Raising a lower bound with batches of operators: 8 electrons in 7 orbitals of the molecule [AlH]=[S]

The molecule AlHS (SMILES [AlH]=[S]). It lies along z. Bond lengths in Å: Al–S 2.05; Al–H 1.56. We keep 8 electrons in 7 localized RHF/def2-SVP orbitals, and freeze the other 22. Filled in the mean field: 1 = sp(S), 2 = σ(Al–H), 3 = πx(Al–S), 4 = πy(Al–S). Empty: 5 = πx*(Al–S), 6 = πy*(Al–S), 7 = σ*(Al–H).

Let a_p and b_p remove an up and a down electron from orbital p, and E_pq = a_p†a_q + b_p†b_q. Then H = Σ h_pq E_pq + ½ Σ (pq|rs) (E_pq E_rs − δ_qr E_ps) is defined by these rounded integrals, with h_pq = h_qp and (pq|rs) = (qp|rs) = (rs|pq). Any others are set to zero. That can drop small repulsion integrals, apart from their mean field, which we add to h. With that and the rounding, this H is only a model of the active space. Energies are in millihartree.
h11 = −2969, h22 = −2083, h33 = −2550, h44 = −2550, h55 = −1865, h66 = −1865, h77 = −1549, h12 = 42, h17 = −94, h27 = −8, h35 = 274, h46 = 274
(11|11) = 554, (11|22) = 145, (11|33) = 404, (11|44) = 404, (11|55) = 237, (11|66) = 237, (11|77) = 163, (22|22) = 545, (22|33) = 173, (22|44) = 173, (22|55) = 272, (22|66) = 272, (22|77) = 484, (33|33) = 407, (33|44) = 366, (33|55) = 263, (33|66) = 247, (33|77) = 190, (44|44) = 407, (44|55) = 247, (44|66) = 263, (44|77) = 190, (55|55) = 295, (55|66) = 266, (55|77) = 274, (66|66) = 295, (66|77) = 274, (77|77) = 466
(12|12) = 2, (13|13) = 60, (14|14) = 60, (15|15) = 21, (16|16) = 21, (17|17) = 7, (25|25) = 22, (26|26) = 22, (27|27) = 116, (34|34) = 21, (35|35) = 49, (36|36) = 5, (37|37) = 3, (45|45) = 5, (46|46) = 49, (47|47) = 3, (56|56) = 15, (57|57) = 25, (67|67) = 25
(11|12) = −7, (11|17) = 44, (11|27) = 14, (11|35) = −100, (11|46) = −100, (22|12) = 15, (22|17) = −25, (22|27) = −99, (22|35) = 38, (22|46) = 38, (33|12) = −9, (33|17) = 22, (33|27) = 20, (33|35) = −69, (33|46) = −58, (44|12) = −9, (44|17) = 22, (44|27) = 20, (44|35) = −58, (44|46) = −69, (55|12) = −4, (55|27) = 27, (55|35) = 15, (55|46) = 9, (66|12) = −4, (66|27) = 27, (66|35) = 9, (66|46) = 15, (77|12) = 12, (77|17) = −22, (77|27) = −95, (77|35) = 34, (77|46) = 34
(12|17) = −2, (12|27) = −11, (12|35) = 2, (12|46) = 2, (13|15) = −34, (13|23) = −2, (13|25) = 2, (13|57) = −2, (14|16) = −34, (14|24) = −2, (14|26) = 2, (14|67) = −2, (15|25) = −6, (15|37) = −2, (15|57) = −4, (16|26) = −6, (16|47) = −2, (16|67) = −4, (17|27) = 8, (17|35) = −14, (17|46) = −14, (23|25) = 5, (23|57) = 5, (24|26) = 5, (24|67) = 5, (25|37) = 4, (25|57) = 21, (26|47) = 4, (26|67) = 21, (27|35) = 5, (27|46) = 5, (34|36) = −6, (34|45) = −6, (34|56) = 8, (35|46) = 39, (36|45) = 5, (36|56) = 3, (37|57) = 5, (45|56) = 3, (47|67) = 5

E₀ is the lowest energy of this finite-basis H for 8 electrons with total spin 0. ⟨H⟩ is linear in the moments γ_pq = ⟨E_pq⟩ and Γ(pq|rs) = ⟨E_pq E_rs⟩ − δ_qr γ_ps, the spin-free one- and two-electron reduced density matrices (RDMs). As H is real, we can take the state to be real, with γ_pq = γ_qp and Γ(pq|rs) = Γ(rs|pq) = Γ(qp|sr). Minimizing ⟨H⟩ over all values of the moments that meet a chosen set of necessary conditions is a semidefinite program, and gives a lower bound (the variational 2-RDM method, or bootstrap).

Our operators are the excitations E_pq, the triplet excitations M_pq = √6 b_p†a_q, the singlet pairs S_pq = b_q a_p + b_p a_q, the triplet pairs T_pq = √6 a_q a_p, the hole pairs S† and T†, and c_p = √2 a_p and c†. The square roots only clear fractions. Averaging a state over all directions of its spin leaves γ and Γ unchanged, so we always do so, for trial states too. Then γ and Γ determine the averages of our operators' products, through ⟨a_p†a_q⟩ = γ_pq/2, ⟨a_p†b_r†b_s a_q⟩ = [2Γ(pq|rs) + Γ(ps|rq)]/6 and ⟨a_p†a_r†a_s a_q⟩ = [Γ(pq|rs) − Γ(ps|rq)]/6, and the same with a and b exchanged.

The N-representability conditions that we impose are:
- Sum rules, two for the number of electrons and one for the total spin: Σ γ_pp = 8, Σ_r Γ(pq|rr) = 7γ_pq and Σ_r Γ(pr|rq) = −2γ_pq.
- The square O†O has ⟨O†O⟩ ≥ 0 for every real combination O of the operators in a chosen basis, so that their moment matrix ⟨A†B⟩ is positive semidefinite. It has a block for each type of operator, and the constant 1 counts as type E. Complete blocks give the P (S, T), Q (S†, T†) and G (E, M) conditions.

For a cubic operator O, the three-body terms cancel in the anticommutator {O†, O} = O†O + OO†, which we take as its square. So ⟨{O†, O}⟩ ≥ 0 is one more condition on the same moments (Erdahl). Cubic operators in the basis get blocks of their own, with entries ⟨{A†, B}⟩. The blocks Ec and Ma hold the products E_pq c_r (spin 1/2) and M_pq a_r (spin 3/2), and if complete they give the T2 condition. Sc and Ta hold S_pq c_r (spin 1/2) and T_pq a_r (spin 3/2), and give T1. Not all are independent, as S_pq c_r + S_qr c_p + S_rp c_q = 0.

This H is small enough to diagonalize, so we do that first. To make a trial state, we take the main kets of the exact lowest state, and optimize and round their amplitudes. This trial state, which we don't normalize, gives an upper bound. In its kets, pq creates the singlet pair a_p†b_q† + a_q†b_p†, and pp creates a_p†b_p†.
ψ = 1000|11 22 33 44⟩ − 97|11 33 44 77⟩ − 86|11 22 33 66⟩ − 86|11 22 44 55⟩ − 60|11 22 35 46⟩ + 41|11 22 33 46⟩ + 41|11 22 35 44⟩ + 21|11 22 35 66⟩ + 21|11 22 46 55⟩ − 18|11 33 44 55⟩ − 18|11 33 44 66⟩ − 13|22 33 44 55⟩ − 13|22 33 44 66⟩ + 10|11 22 34 56⟩ + 9|11 23 44 57⟩ + 9|11 24 33 67⟩ + 9|11 33 66 77⟩ + 9|11 44 55 77⟩ + 9|17 22 33 46⟩ + 9|17 22 35 44⟩ + 7|11 35 46 77⟩ − 7|12 33 44 55⟩ − 7|12 33 44 66⟩ + 7|12 33 44 77⟩ − 5|11 22 33 55⟩ − 5|11 22 44 66⟩ − 5|11 33 46 77⟩ − 5|11 35 44 77⟩ + 3|11 27 35 44⟩ − 3|17 22 33 66⟩ − 3|17 22 44 55⟩ − 2|11 24 35 67⟩ + 2|11 25 37 46⟩ − 2|11 27 33 44⟩ + 2|11 27 33 46⟩ − 2|11 33 46 55⟩ + 2|11 33 55 66⟩ − 2|11 35 44 66⟩ − 2|11 35 66 77⟩ + 2|11 44 55 66⟩ − 2|11 46 55 77⟩ − 2|17 22 35 46⟩ − 2|22 33 44 77⟩ + 2|22 33 46 55⟩ + 2|22 35 44 66⟩ + 2|33 44 55 77⟩ + 2|33 44 66 77⟩ + |17 33 44 55⟩ + |17 33 44 66⟩
Its energy is U ≈ −12049.179, and its correlation energy, counted from its first ket, is 32. The orbitals hold 2.00, 1.98, 1.96, 1.96, 0.04, 0.04 and 0.02 electrons. By the gap we mean U minus the lower bound, and by a gain or loss a rise or fall of the lower bound. We also use E₀ to judge our progress and decide when to stop.

We start with every linear and quadratic operator in the basis. The bound is then −12051.661.

For a large molecule, one solve for each operator is too slow, so here we add batches of up to 6. A candidate is an operator or small group that would give its block a negative eigenvalue at the minimizer, and its square is that of the lowest eigenvector. In each round we shortlist up to 80 candidates, by cheap estimates that use ψ. Choices are made before rounding, and ties or very near ties are broken arbitrarily. Gains, losses and computed bounds follow from the rounded gaps, so a very small gain or loss shows as zero. Moments, matrix entries, weights and other diagnostics are each rounded from unrounded values, so they can disagree in the last digits, or show as zero when small. Numbers are computed in floating point unless they are called proved. Proved bounds are rounded outwards, and the windows between them come from the printed numbers, as do percentages. By the minimizer we mean the optimal moments, taken near their analytic centre if they aren't unique.

If a square averages to −v at the minimizer, forcing it up to zero should raise the bound by about kv²/2, where k is its stiffness. A new operator often gains more than that, since it allows other squares too. One extra solve gives the stiffness of every square: 1/k = gᵀ(∇²Φ)⁻¹g, where g is the gradient of that average with respect to the independent moments, and Φ = −μ Σ log det is the interior-point solver's barrier, summed over the blocks and scalar inequalities, at the central path's point with μ = gap/200.

Candidates can overlap, if they push the minimizer the same way. With C_ij = g_iᵀ(∇²Φ)⁻¹g_j, the overlap of two is C_ij/√(C_ii C_jj), and a batch's joint estimate is the maximum of w·v − wᵀCw/2 over weights w ≥ 0. We fill batches in several ways: by violation per operator, by estimate per operator, by whatever adds most to the joint estimate per operator, and by estimate within each of the two most promising blocks, if that gives a full batch that is new. To offset the factors √6, we divide the violations in blocks Ma and Ta by 1.5 before comparing them. We then solve again for each batch and keep the best. The gains of single candidates and pairs are shown only for comparison, and the pairs are mostly those with the lowest and highest overlaps.

The dual solution is a certificate: it writes ⟨H⟩ as the bound plus nonnegative terms, such as weighted squares. A term's slack is its value in ψ, so the slacks add up to the gap and show where the bound, or ψ, falls short. In a tight certificate, an operator's square can therefore have a large weight only if the operator nearly annihilates ψ. A certificate's split into squares isn't unique, so squares that we quote in different places can come from different splits.

Round 1. The gap is 2.482.
Terms with most slack, taking at most one from each block: the square of E22 + 0.94 E77 + 0.59 E46 − 1.41 + … with weight 121 has 0.38; the square of M55 + M66 − 0.92 M27 + 0.82 M33 + … with weight 61 has 0.24.
The candidates in any of the batches:
add | lowest eigenvector of the enlarged matrix | eigenvalue −v | eigenvector's square in ψ | k | kv²/2 | gain
M21a2 | M21a2 | −0.00031 | 0.0016 | 32000 | 0.002 | 0.003
M22a7, M32a5, M42a6 | 0.9 M22a7 − 0.2 M32a5 − 0.2 M42a6 | −0.011 | 0.0070 | 4800 | 0.29 | 0.386
M32a7 | M32a7 | −0.0042 | 0.0054 | 1400 | 0.012 | 0.013
M42a7 | M42a7 | −0.0042 | 0.0054 | 1400 | 0.012 | 0.013
S25c7 | S25c7 | −0.0037 | 0.0027 | 1600 | 0.011 | 0.012
S25c7, S57c2, S77c3 | 0.8 S57c2 − 0.6 S25c7 + 0.2 S77c3 | −0.012 | 0.0053 | 840 | 0.060 | 0.072
S26c7 | S26c7 | −0.0037 | 0.0026 | 1600 | 0.011 | 0.012
S27c5 | S27c5 | −0.0032 | 0.0020 | 5600 | 0.029 | 0.033
S27c6 | S27c6 | −0.0032 | 0.0020 | 5600 | 0.029 | 0.033
S57c2 | S57c2 | −0.0052 | 0.0030 | 1200 | 0.016 | 0.009
S67c2 | S67c2 | −0.0052 | 0.0031 | 1200 | 0.016 | 0.009
T12a7 | T12a7 | −0.0011 | 0.0010 | 14000 | 0.008 | 0.013
Some pairs of them:
one | other | overlap | gain from both
M32a7 | S27c5 | 0.71 | 0.033
M32a7 | T12a7 | −0.06 | 0.025
M42a7 | S27c6 | 0.71 | 0.033
S57c2 | S67c2 | −0.36 | 0.045
The batches:
filled by | candidates | sum of estimates | joint estimate | gain
most violated | S57c2; S67c2; S25c7; S26c7; S27c5; S27c6 | 0.112 | 0.071 | 0.102
highest estimates | M22a7, M32a5, M42a6; S27c5; S27c6; S57c2 | 0.364 | 0.31 | 0.441
best joint estimate | M22a7, M32a5, M42a6; S27c5; T12a7; S27c6 | 0.356 | 0.34 | 0.487
block Ma only | M22a7, M32a5, M42a6; M32a7; M42a7; M21a2 | 0.316 | 0.30 | 0.407
block Sc only | S27c5; S27c6; S25c7, S57c2, S77c3; S67c2 | 0.134 | 0.11 | 0.179
We keep M22a7, M32a5, M42a6, S27c5, S27c6 and T12a7. Since M32a5 puts an electron into the nearly full πx(Al–S), and its adjoint puts an electron into the nearly full σ(Al–H), both nearly annihilate ψ, and its square averages to only 0.11 there. The new certificate has M32a5 in the square of M22a7 − 0.14 M32a5 − 0.14 M42a6, with weight 73.

Round 2. The gap is 1.995.
Slack in each block or other part of the certificate, leaving out any that rounds to zero: E 0.65, M 0.27, S 0.17, S† 0.35, T† 0.30, Ma 0.13, Sc 0.08, Ta 0.05.
The candidates in any of the batches:
add | eigenvector | −v | in ψ | k | kv²/2 | gain
E27c7, E55c2, E66c2, E77c2 | 0.9 E77c2 − 0.2 E55c2 − 0.2 E66c2 − 0.2 E27c7 | −0.017 | 0.017 | 630 | 0.091 | 0.071
M11a7 | 0.9 M22a7 + 0.4 M11a7 − 0.1 M32a5 − 0.1 M42a6 | −0.00064 | 0.00092 | 42000 | 0.009 | 0.025
M12a7, M52a5, M62a6 | 0.9 M22a7 − 0.5 M12a7 − 0.1 M52a5 − 0.1 M62a6 + … | −0.0017 | 0.0019 | 12000 | 0.017 | 0.047
M21a7 | M22a7 − 0.1 M32a5 − 0.1 M42a6 + 0.09 M21a7 | −0.00052 | 0.0013 | 120000 | 0.016 | 0.031
M52a3 | 0.8 M22a7 − 0.6 M32a5 − 0.05 M42a6 + 0.05 M52a3 | −0.0022 | 0.019 | 1100 | 0.003 | 0.026
M62a4 | 0.8 M22a7 − 0.6 M42a6 − 0.05 M32a5 + 0.05 M62a4 | −0.0022 | 0.019 | 1100 | 0.003 | 0.026
M71a2 | M22a7 − 0.1 M32a5 − 0.1 M42a6 + 0.013 M71a2 | −0.0010 | 0.0017 | 120000 | 0.060 | 0.062
S12c3 | S27c5 − 0.012 S12c3 | −0.00061 | 0.0017 | 63000 | 0.012 | 0.012
Some pairs of them:
one | other | overlap | gain from both
E27c7, E55c2, E66c2, E77c2 | M52a3 | 0.57 | 0.079
M11a7 | M12a7, M52a5, M62a6 | 0.45 | 0.057
M21a7 | M71a2 | 0.82 | 0.100
M52a3 | M62a4 | −0.06 | 0.068
The batches:
filled by | candidates | sum of estimates | joint estimate | gain
most violated | E27c7, E55c2, E66c2, E77c2; M52a3; M62a4 | 0.097 | 0.091 | 0.090
highest estimates | M71a2; E27c7, E55c2, E66c2, E77c2; M21a7 | 0.167 | 0.15 | 0.168
best joint estimate | M71a2; E27c7, E55c2, E66c2, E77c2; S12c3 | 0.163 | 0.17 | 0.150
block Ma only | M71a2; M21a7; M11a7; M12a7, M52a5, M62a6 | 0.102 | 0.064 | 0.289
We keep M11a7, M12a7, M21a7, M52a5, M62a6 and M71a2. To see why M21a7 and M71a2 go together, note that M21a7|11 33 44 77⟩ = −M71a2|11 22 33 44⟩. These kets have amplitudes −97 and 1000 in ψ, so they cancel in M21a7 − 0.097 M71a2. Its square averages to 0.0030 in ψ, against 0.059 for M21a7 alone. The new certificate has M71a2 in the square of M21a7 − 0.84 M22a7 + 0.84 M12a7 − 0.11 M71a2 + …, with weight 29, and its cross terms with M71a2 supply 19 of the coefficient 116 of Γ(27|27) in ⟨H⟩.

Round 3. The gap is 1.706.
Terms with most slack: the square of E22 + 0.92 E77 + 0.71 E35 − 1.3 + … with weight 84 has 0.27; the square of M22a7 − 0.47 M21a7 − 0.44 M12a7 − 0.21 M11a7 + … with weight 55 has 0.24.
The candidates in any of the batches:
add | eigenvector | −v | in ψ | k | kv²/2 | gain
E11c7, E22c7, E33c7, E72c2 | 0.8 E22c7 − 0.5 E11c7 − 0.4 E33c7 − 0.2 E72c2 | −0.0081 | 0.017 | 480 | 0.016 | 0.012
M31a3, M41a4 | 0.8 M21a7 + 0.5 M12a7 − 0.2 M11a7 + 0.1 M31a3 + … | −0.0011 | 0.0012 | 39000 | 0.024 | 0.035
M31a5 | 0.8 M21a7 + 0.6 M12a7 + 0.1 M22a7 − 0.1 M31a5 + … | −0.00053 | 0.00090 | 70000 | 0.010 | 0.017
M41a6 | 0.8 M21a7 + 0.6 M12a7 + 0.1 M22a7 − 0.1 M41a6 + … | −0.00053 | 0.00090 | 70000 | 0.010 | 0.017
M51a3 | 0.8 M21a7 + 0.6 M12a7 − 0.08 M71a2 − 0.008 M51a3 + … | −0.00039 | 0.0010 | 90000 | 0.007 | 0.014
M52a3 | 0.7 M32a5 − 0.7 M22a7 − 0.09 M12a7 − 0.06 M52a3 + … | −0.0043 | 0.031 | 370 | 0.003 | 0.029
M61a4 | 0.8 M21a7 + 0.6 M12a7 − 0.08 M71a2 − 0.008 M61a4 + … | −0.00039 | 0.0010 | 90000 | 0.007 | 0.014
M62a4 | 0.7 M42a6 − 0.7 M22a7 − 0.09 M12a7 − 0.06 M62a4 + … | −0.0043 | 0.031 | 370 | 0.003 | 0.029
S12c3 | S27c5 − 0.011 S12c3 | −0.00051 | 0.0017 | 43000 | 0.006 | 0.008
S12c4 | S27c6 − 0.011 S12c4 | −0.00051 | 0.0017 | 43000 | 0.006 | 0.008
Some pairs of them:
one | other | overlap | gain from both
E11c7, E22c7, E33c7, E72c2 | M31a5 | −0.28 | 0.043
E11c7, E22c7, E33c7, E72c2 | M52a3 | 0.81 | 0.029
M31a5 | M51a3 | 0.80 | 0.019
M41a6 | M62a4 | −0.21 | 0.052
The batches:
filled by | candidates | sum of estimates | joint estimate | gain
most violated | M52a3; M62a4; E11c7, E22c7, E33c7, E72c2 | 0.022 | 0.020 | 0.072
highest estimates | M31a3, M41a4; M31a5; M41a6; M51a3; M61a4 | 0.058 | 0.022 | 0.075
best joint estimate | M31a3, M41a4; S12c3; S12c4; M52a3; M62a4 | 0.042 | 0.041 | 0.119
We keep M31a3, M41a4, M52a3, M62a4, S12c3 and S12c4.

Round 4. The gap is 1.587.
The candidates in any of the batches:
add | eigenvector | −v | in ψ | k | kv²/2 | gain
M13a5 | 0.7 M22a7 + 0.5 M13a5 − 0.4 M21a7 − 0.3 M12a7 + … | −0.00042 | 0.0027 | 51000 | 0.004 | 0.008
M14a6 | 0.7 M22a7 + 0.5 M14a6 − 0.4 M21a7 − 0.3 M12a7 + … | −0.00042 | 0.0027 | 51000 | 0.004 | 0.008
M21a2 | 0.5 M21a7 − 0.5 M22a7 + 0.4 M12a7 + 0.3 M21a2 + … | −0.00055 | 0.0019 | 33000 | 0.005 | 0.015
M23a5 | 0.8 M23a5 − 0.5 M22a7 + 0.2 M32a5 + 0.06 M21a7 + … | −0.0019 | 0.0023 | 480 | 0.001 | 0.001
M24a6 | 0.8 M24a6 − 0.5 M22a7 + 0.2 M42a6 + 0.06 M21a7 + … | −0.0019 | 0.0023 | 480 | 0.001 | 0.001
M51a3 | 0.8 M21a7 + 0.6 M12a7 − 0.08 M71a2 − 0.009 M51a3 + … | −0.00044 | 0.0010 | 110000 | 0.011 | 0.019
M61a4 | 0.8 M21a7 + 0.6 M12a7 − 0.08 M71a2 − 0.009 M61a4 + … | −0.00044 | 0.0010 | 110000 | 0.011 | 0.019
M71a7 | 0.8 M22a7 + 0.4 M71a7 − 0.3 M11a7 − 0.2 M32a5 + … | −0.00047 | 0.0035 | 35000 | 0.004 | 0.010
S12c5 | S27c5 − 0.06 S12c5 + … | −0.00022 | 0.0017 | 48000 | 0.001 | 0.003
S55c2, S66c2, S77c2 | S77c2 − 0.2 S55c2 − 0.2 S66c2 | −0.0031 | 0.0069 | 940 | 0.005 | 0.007
S57c2, S77c3 | 0.8 S57c2 − 0.5 S27c5 + 0.1 S77c3 + … | −0.0032 | 0.0035 | 300 | 0.002 | 0.005
S67c2, S77c4 | 0.8 S67c2 − 0.5 S27c6 + 0.1 S77c4 + … | −0.0032 | 0.0035 | 300 | 0.002 | 0.005
S77c3 | S27c5 − 0.04 S77c3 + … | −0.00030 | 0.0018 | 37000 | 0.002 | 0.004
S77c4 | S27c6 − 0.04 S77c4 + … | −0.00030 | 0.0017 | 37000 | 0.002 | 0.004
Some pairs of them:
one | other | overlap | gain from both
M13a5 | M71a7 | 0.01 | 0.018
M21a2 | M71a7 | 0.72 | 0.017
M23a5 | M24a6 | −0.91 | 0.031
S12c5 | S77c3 | 0.81 | 0.007
The batches:
filled by | candidates | sum of estimates | joint estimate | gain
most violated | S57c2, S77c3; S67c2, S77c4; M23a5; M24a6 | 0.006 | 0.022 | 0.039
highest estimates | M51a3; M61a4; M21a2; M13a5; M14a6; M71a7 | 0.039 | 0.029 | 0.159
best joint estimate | M51a3; M61a4; M13a5; M14a6; M21a2; S77c3 | 0.037 | 0.031 | 0.163
block Sc only | S77c3; S77c4; S55c2, S66c2, S77c2; S12c5 | 0.010 | 0.007 | 0.018
We keep M13a5, M14a6, M21a2, M51a3, M61a4 and S77c3.

Round 5. The gap is 1.424.
The candidates in any of the batches:
add | eigenvector | −v | in ψ | k | kv²/2 | gain
M11a2 | 0.6 M21a7 − 0.4 M22a7 − 0.4 M14a6 − 0.3 M11a2 + … | −0.00028 | 0.0011 | 61000 | 0.002 | 0.011
M24a6 | M24a6 − 0.1 M32a5 − 0.1 M14a6 + 0.1 M42a6 + … | −0.0052 | 0.0025 | 230 | 0.003 | 0.000
M31a5 | 0.6 M21a7 − 0.5 M14a6 − 0.4 M11a7 + 0.3 M31a5 + … | −0.00085 | 0.00090 | 22000 | 0.008 | 0.013
M41a6 | 0.6 M21a7 − 0.5 M13a5 − 0.4 M11a7 + 0.3 M41a6 + … | −0.00082 | 0.0010 | 22000 | 0.007 | 0.012
M64a7 | 0.6 M21a7 + 0.6 M12a7 + 0.3 M14a6 + 0.04 M64a7 + … | −0.00010 | 0.0015 | 83000 | <0.001 | 0.002
M72a7 | 0.6 M22a7 − 0.5 M21a7 + 0.3 M13a5 + 0.2 M72a7 + … | −0.00019 | 0.0025 | 90000 | 0.002 | 0.007
S55c2, S66c2, S77c2 | S77c2 − 0.2 S55c2 − 0.2 S66c2 | −0.0048 | 0.010 | 950 | 0.011 | 0.020
S57c2 | 0.8 S57c2 − 0.6 S27c5 + 0.09 S77c3 + … | −0.0016 | 0.0030 | 290 | <0.001 | 0.000
T13a5, T14a6 | 0.9 T12a7 + 0.3 T13a5 + 0.3 T14a6 | −0.00095 | 0.00040 | 71000 | 0.032 | 0.049
T23a5 | T23a5 + 0.3 T12a7 | −0.0018 | 0.0018 | 260 | <0.001 | 0.002
T24a6 | T12a7 + 0.08 T24a6 | −0.000041 | 0.0010 | 170000 | <0.001 | 0.001
T35a7 | T12a7 + 0.05 T35a7 | −0.000014 | 0.0010 | 160000 | <0.001 | 0.000
T46a7 | T46a7 + 0.2 T12a7 | −0.0019 | 0.00077 | 230 | <0.001 | 0.000
Some pairs of them:
one | other | overlap | gain from both
M24a6 | T23a5 | 0.90 | 0.002
M24a6 | T24a6 | −0.18 | 0.007
M31a5 | M41a6 | −0.35 | 0.053
T23a5 | T46a7 | 0.99 | 0.002
The batches:
filled by | candidates | sum of estimates | joint estimate | gain
most violated | M24a6; S57c2; S55c2, S66c2, S77c2; T46a7 | 0.014 | 0.014 | 0.021
highest estimates | T13a5, T14a6; M31a5; M41a6; M24a6; M11a2 | 0.052 | 0.071 | 0.133
best joint estimate | T13a5, T14a6; M41a6; M31a5; M72a7; M24a6 | 0.052 | 0.074 | 0.130
block Ta only | T13a5, T14a6; T23a5; T46a7; T24a6; T35a7 | 0.032 | 0.032 | 0.059
block Ma only | M31a5; M41a6; M24a6; M11a2; M72a7; M64a7 | 0.022 | 0.029 | 0.087
We keep M11a2, M24a6, M31a5, M41a6, T13a5 and T14a6. Since M31a5 puts an electron into the nearly full πx(Al–S), and its adjoint puts an electron into the nearly full sp(S), both nearly annihilate ψ, and its square averages to only 0.051 there. The new certificate has M31a5 in the square of M21a7 − 0.68 M13a5 − 0.67 M14a6 + 0.23 M31a5 + …, with weight 42.

Round 6. The gap is 1.291.
The candidates in any of the batches:
add | eigenvector | −v | in ψ | k | kv²/2 | gain
M23a5 | 0.9 M23a5 − 0.4 M13a5 + 0.1 M41a6 − 0.1 M24a6 + … | −0.0043 | 0.0019 | 770 | 0.007 | 0.067
M33a7 | 0.5 M14a6 − 0.4 M31a5 − 0.4 M21a7 + 0.1 M33a7 + … | −0.00043 | 0.0030 | 16000 | 0.001 | 0.006
M55a7 | 0.6 M22a7 − 0.4 M14a6 + 0.4 M31a5 + 0.1 M55a7 + … | −0.00049 | 0.0041 | 16000 | 0.002 | 0.005
M66a7 | 0.5 M14a6 − 0.5 M21a7 + 0.4 M13a5 − 0.1 M66a7 + … | −0.00047 | 0.0021 | 22000 | 0.002 | 0.009
M71a7 | 0.5 M14a6 − 0.4 M21a7 − 0.4 M71a7 + 0.3 M13a5 + … | −0.00033 | 0.0015 | 28000 | 0.002 | 0.005
M72a7 | 0.7 M22a7 + 0.5 M14a6 − 0.4 M11a2 + 0.3 M72a7 + … | −0.00036 | 0.0024 | 26000 | 0.002 | 0.007
M74a6 | 0.8 M24a6 + 0.3 M21a7 − 0.2 M11a7 − 0.2 M74a6 + … | −0.00011 | 0.0021 | 1200 | <0.001 | 0.001
S12c6, S22c6 | S27c6 − 0.04 S12c6 − 0.03 S22c6 + … | −0.00025 | 0.0020 | 65000 | 0.002 | 0.005
S25c7 | 0.9 S27c5 + 0.5 S25c7 − 0.05 S77c3 + … | −0.0018 | 0.0011 | 2200 | 0.004 | 0.002
S55c2, S66c2, S77c1, S77c2 | S77c2 − 0.2 S66c2 − 0.2 S55c2 + 0.1 S77c1 | −0.0048 | 0.0065 | 1100 | 0.013 | 0.020
S55c2, S66c2, S77c2 | S77c2 − 0.2 S66c2 − 0.2 S55c2 | −0.0038 | 0.0076 | 1000 | 0.007 | 0.012
S57c2 | 0.8 S57c2 − 0.6 S27c5 + 0.08 S77c3 + … | −0.0045 | 0.0029 | 320 | 0.003 | 0.002
S77c5 | S27c5 − 0.04 S77c3 − 0.005 S77c5 + … | −0.00022 | 0.0017 | 67000 | 0.002 | 0.004
Some pairs of them:
one | other | overlap | gain from both
M23a5 | M74a6 | −0.90 | 0.068
M33a7 | M55a7 | 0.79 | 0.008
S12c6, S22c6 | S25c7 | 0.01 | 0.007
S25c7 | S57c2 | 1.00 | 0.002
The batches:
filled by | candidates | sum of estimates | joint estimate | gain
most violated | S57c2; M23a5; S25c7; S55c2, S66c2, S77c2 | 0.021 | 0.016 | 0.072
highest estimates | M23a5; S25c7; S57c2; M66a7; M55a7; M72a7 | 0.020 | 0.015 | 0.129
best joint estimate | M23a5; M74a6; M33a7; S77c5; S12c6, S22c6 | 0.012 | 0.045 | 0.095
block Sc only | S25c7; S57c2; S55c2, S66c2, S77c1, S77c2 | 0.020 | 0.015 | 0.022
block Ma only | M23a5; M66a7; M55a7; M72a7; M71a7; M33a7 | 0.016 | 0.015 | 0.145
We keep M23a5, M33a7, M55a7, M66a7, M71a7 and M72a7.

Round 7. The gap is 1.146.
Slack by part: E 0.40, M 0.02, S 0.12, S† 0.09, T† 0.03, Ma 0.37, Sc 0.09, Ta 0.03.
Terms with most slack: the square of M22a7 − 0.46 M12a7 − 0.43 M21a7 − 0.24 M42a6 + … with weight 51 has 0.21; the square of E35 + 0.99 E46 + 0.92 E22 − 1.56 + … with weight 65 has 0.20; the square of S27 − 0.13 S77 + 0.09 S55 + 0.09 S66 + … with weight 141 has 0.10.
The candidates in any of the batches:
add | eigenvector | −v | in ψ | k | kv²/2 | gain
M35a7 | 0.6 M22a7 + 0.4 M72a7 − 0.3 M11a2 − 0.005 M35a7 + … | −0.00010 | 0.0019 | 140000 | 0.001 | 0.004
M35a7, M53a7, M73a5 | 0.6 M73a5 + 0.5 M53a7 + 0.4 M13a5 − 0.4 M72a7 + … | −0.0036 | 0.0075 | 1900 | 0.012 | 0.043
M46a7 | 0.6 M22a7 + 0.4 M72a7 − 0.3 M11a2 − 0.004 M46a7 + … | −0.000092 | 0.0018 | 170000 | 0.001 | 0.004
M51a5 | 0.5 M31a5 + 0.4 M24a6 − 0.4 M41a6 − 0.2 M51a5 + … | −0.00043 | 0.0011 | 52000 | 0.005 | 0.016
M53a7, M64a7 | 0.7 M72a7 − 0.4 M11a2 + 0.2 M22a7 − 0.2 M41a6 + … | −0.0013 | 0.0016 | 22000 | 0.019 | 0.034
M61a6 | 0.4 M41a6 − 0.4 M24a6 − 0.4 M31a5 − 0.2 M61a6 + … | −0.00043 | 0.0011 | 55000 | 0.005 | 0.016
S22c4 | S27c6 + 0.005 S22c4 + … | −0.00018 | 0.0017 | 87000 | 0.001 | 0.004
S25c7 | 0.9 S27c5 + 0.5 S25c7 − 0.05 S77c3 + … | −0.00071 | 0.0012 | 5800 | 0.001 | 0.002
S55c2, S66c2, S77c1, S77c2 | S77c2 − 0.1 S66c2 − 0.1 S55c2 + 0.1 S77c1 | −0.0019 | 0.0042 | 3300 | 0.006 | 0.008
S57c2 | 0.8 S57c2 − 0.6 S27c5 + 0.09 S77c3 + … | −0.0018 | 0.0030 | 820 | 0.001 | 0.002
S67c2 | 0.8 S27c6 − 0.6 S67c2 + … | −0.00082 | 0.0034 | 1100 | <0.001 | 0.000
S77c4 | S27c6 − 0.04 S77c4 + … | −0.00022 | 0.0017 | 73000 | 0.002 | 0.004
S77c5 | S27c5 − 0.04 S77c3 − 0.006 S77c5 + … | −0.00028 | 0.0017 | 78000 | 0.003 | 0.006
S77c6 | S27c6 − 0.005 S77c6 + … | −0.00018 | 0.0017 | 82000 | 0.001 | 0.004
Some pairs of them:
one | other | overlap | gain from both
M51a5 | M61a6 | 0.96 | 0.016
M51a5 | S55c2, S66c2, S77c1, S77c2 | 0.00 | 0.023
M53a7, M64a7 | S55c2, S66c2, S77c1, S77c2 | −0.48 | 0.073
S25c7 | S57c2 | 1.00 | 0.002
The batches:
filled by | candidates | sum of estimates | joint estimate | gain
most violated | S57c2; S67c2; M35a7, M53a7, M73a5; S25c7 | 0.014 | 0.016 | 0.047
highest estimates | M53a7, M64a7; M61a6; M51a5; S77c5; S77c4 | 0.034 | 0.030 | 0.060
best joint estimate | M53a7, M64a7; S55c2, S66c2, S77c1, S77c2 | 0.025 | 0.045 | 0.073
block Ma only | M53a7, M64a7; M61a6; M51a5; M46a7; M35a7 | 0.031 | 0.025 | 0.073
block Sc only | S77c5; S77c4; S25c7; S22c4; S77c6; S57c2 | 0.009 | 0.006 | 0.017
We keep M53a7, M64a7, S55c2, S66c2, S77c1 and S77c2.

Round 8. The gap is 1.073.
The candidates in any of the batches:
add | eigenvector | −v | in ψ | k | kv²/2 | gain
M35a7, M46a7, M73a5, M74a6 | 0.5 M73a5 + 0.4 M74a6 − 0.4 M72a7 + 0.4 M53a7 + … | −0.0034 | 0.0070 | 6600 | 0.038 | 0.085
M35a7, M73a5 | 0.7 M73a5 + 0.5 M53a7 − 0.3 M72a7 + 0.3 M13a5 + … | −0.0029 | 0.0077 | 1900 | 0.008 | 0.030
M51a5 | 0.5 M31a5 + 0.4 M24a6 − 0.4 M41a6 − 0.2 M51a5 + … | −0.00041 | 0.0010 | 55000 | 0.005 | 0.014
M61a6 | 0.4 M41a6 − 0.4 M24a6 − 0.4 M31a5 − 0.2 M61a6 + … | −0.00040 | 0.0010 | 58000 | 0.005 | 0.014
S25c3 | 0.9 S77c2 + 0.2 S25c3 − 0.2 S55c2 − 0.1 S66c2 + … | −0.00085 | 0.0037 | 17000 | 0.006 | 0.012
S26c4 | 0.9 S77c2 + 0.2 S26c4 − 0.2 S66c2 − 0.1 S55c2 + … | −0.00083 | 0.0037 | 17000 | 0.006 | 0.012
S33c2 | 0.9 S77c2 − 0.4 S55c2 + 0.1 S77c1 − 0.03 S33c2 + … | −0.0038 | 0.0076 | 2600 | 0.019 | 0.050
S35c2, S46c2 | 0.9 S77c2 − 0.2 S55c2 − 0.2 S66c2 − 0.1 S35c2 + … | −0.0021 | 0.0039 | 8100 | 0.018 | 0.031
S44c2 | 0.9 S77c2 − 0.4 S66c2 + 0.1 S77c1 − 0.03 S44c2 + … | −0.0038 | 0.0077 | 2600 | 0.019 | 0.049
S77c5 | S27c5 − 0.04 S77c3 − 0.006 S77c5 + … | −0.00026 | 0.0017 | 100000 | 0.003 | 0.007
Some pairs of them:
one | other | overlap | gain from both
M35a7, M73a5 | M51a5 | −0.02 | 0.046
M35a7, M73a5 | S33c2 | 0.79 | 0.062
M35a7, M73a5 | S44c2 | −0.29 | 0.085
M51a5 | M61a6 | 0.97 | 0.014
The batches:
filled by | candidates | sum of estimates | joint estimate | gain
most violated | S44c2; S33c2; S35c2, S46c2; M35a7, M73a5 | 0.064 | 0.067 | 0.168
highest estimates | S44c2; S33c2; M35a7, M46a7, M73a5, M74a6 | 0.076 | 0.052 | 0.149
best joint estimate | S44c2; S33c2; S35c2, S46c2; M61a6; S77c5 | 0.064 | 0.077 | 0.169
block Sc only | S44c2; S33c2; S35c2, S46c2; S25c3; S26c4 | 0.068 | 0.067 | 0.160
block Ma only | M35a7, M46a7, M73a5, M74a6; M61a6; M51a5 | 0.048 | 0.044 | 0.100
We keep M61a6, S33c2, S35c2, S44c2, S46c2 and S77c5. The new certificate has M61a6 in the square of M24a6 − 0.89 M23a5 + 0.82 M31a5 + 0.33 M61a6 + …, with weight 6.6.

With 48 operators added, the bound is −12050.083 and the gap is 0.904. We stop here to keep the program small.

To judge what completing one block would gain, we can add up kv²/2 over the negative eigenvectors that it would have at the last minimizer:
block | lowest eigenvalue | Σ kv²/2 | gain
Ma | −0.0035 | 0.19 | 0.234
Sc | −0.0057 | 0.18 | 0.282
Ta | −0.00044 | 0.001 | 0.002
Completing every cubic block would leave a gap of 0.111.

Call an orbital full if it holds over 1.5 electrons in ψ, empty if under 0.5, and otherwise half-full. This is what the bound loses when a whole class of operators is taken out of the basis, leaving aside the constant and any linear operators:
block | takes electrons from | puts them into | operators | loss
Ma | full, full | full | 4 | 0.219
Ma | empty, full | full | 13 | 0.660
Ma | full, full | empty | 5 | 0.526
Ma | empty, full | empty | 7 | 0.272
Ma | empty, empty | empty | 2 | 0.028
Sc | full, full, full | – | 4 | 0.146
Sc | empty, empty, full | – | 7 | 0.330
Sc | empty, full, full | – | 2 | 0.028
Sc | empty, empty, empty | – | 1 | 0.006
Ta | empty, full, full | – | 3 | 0.000

The sum-of-squares certificate for the conditions that we chose, rounded to rational numbers and verified in exact arithmetic, proves E₀ ≥ −12050.083. These are some of its main squares:
weight | operator | slack
96 | E46 + 0.54 E22 + 0.52 E77 − 0.9 + … | 0.13
78 | M72a7 − 0.71 M11a2 + 0.26 M22a7 + 0.22 M24a6 + … | 0.05
52 | M21a7 + 0.63 M12a7 − 0.39 M22a7 − 0.27 M13a5 + … | 0.06
34 | S77c2 − 0.22 S55c2 − 0.22 S66c2 + 0.13 S77c1 + … | 0.07
19 | M23a5 − 0.67 M13a5 + 0.57 M41a6 + 0.38 M24a6 + … | 0.03
16 | M24a6 − 0.69 M14a6 + 0.65 M31a5 + 0.27 M21a2 + … | 0.03
The sum E22 + E77 counts the electrons in σ(Al–H) and σ*(Al–H) together, and that number fluctuates much less than its parts: its variance is 0.0035 in ψ, against 0.041 for E22 alone.

With the trial state, we have proved −12050.083 ≤ E₀ ≤ −12049.178, a window of 0.905, or 2.8% of ψ's correlation energy. Our earlier diagonalization gave E₀ ≈ −12049.238, so the lower bound is off by 0.845 and the upper by 0.060.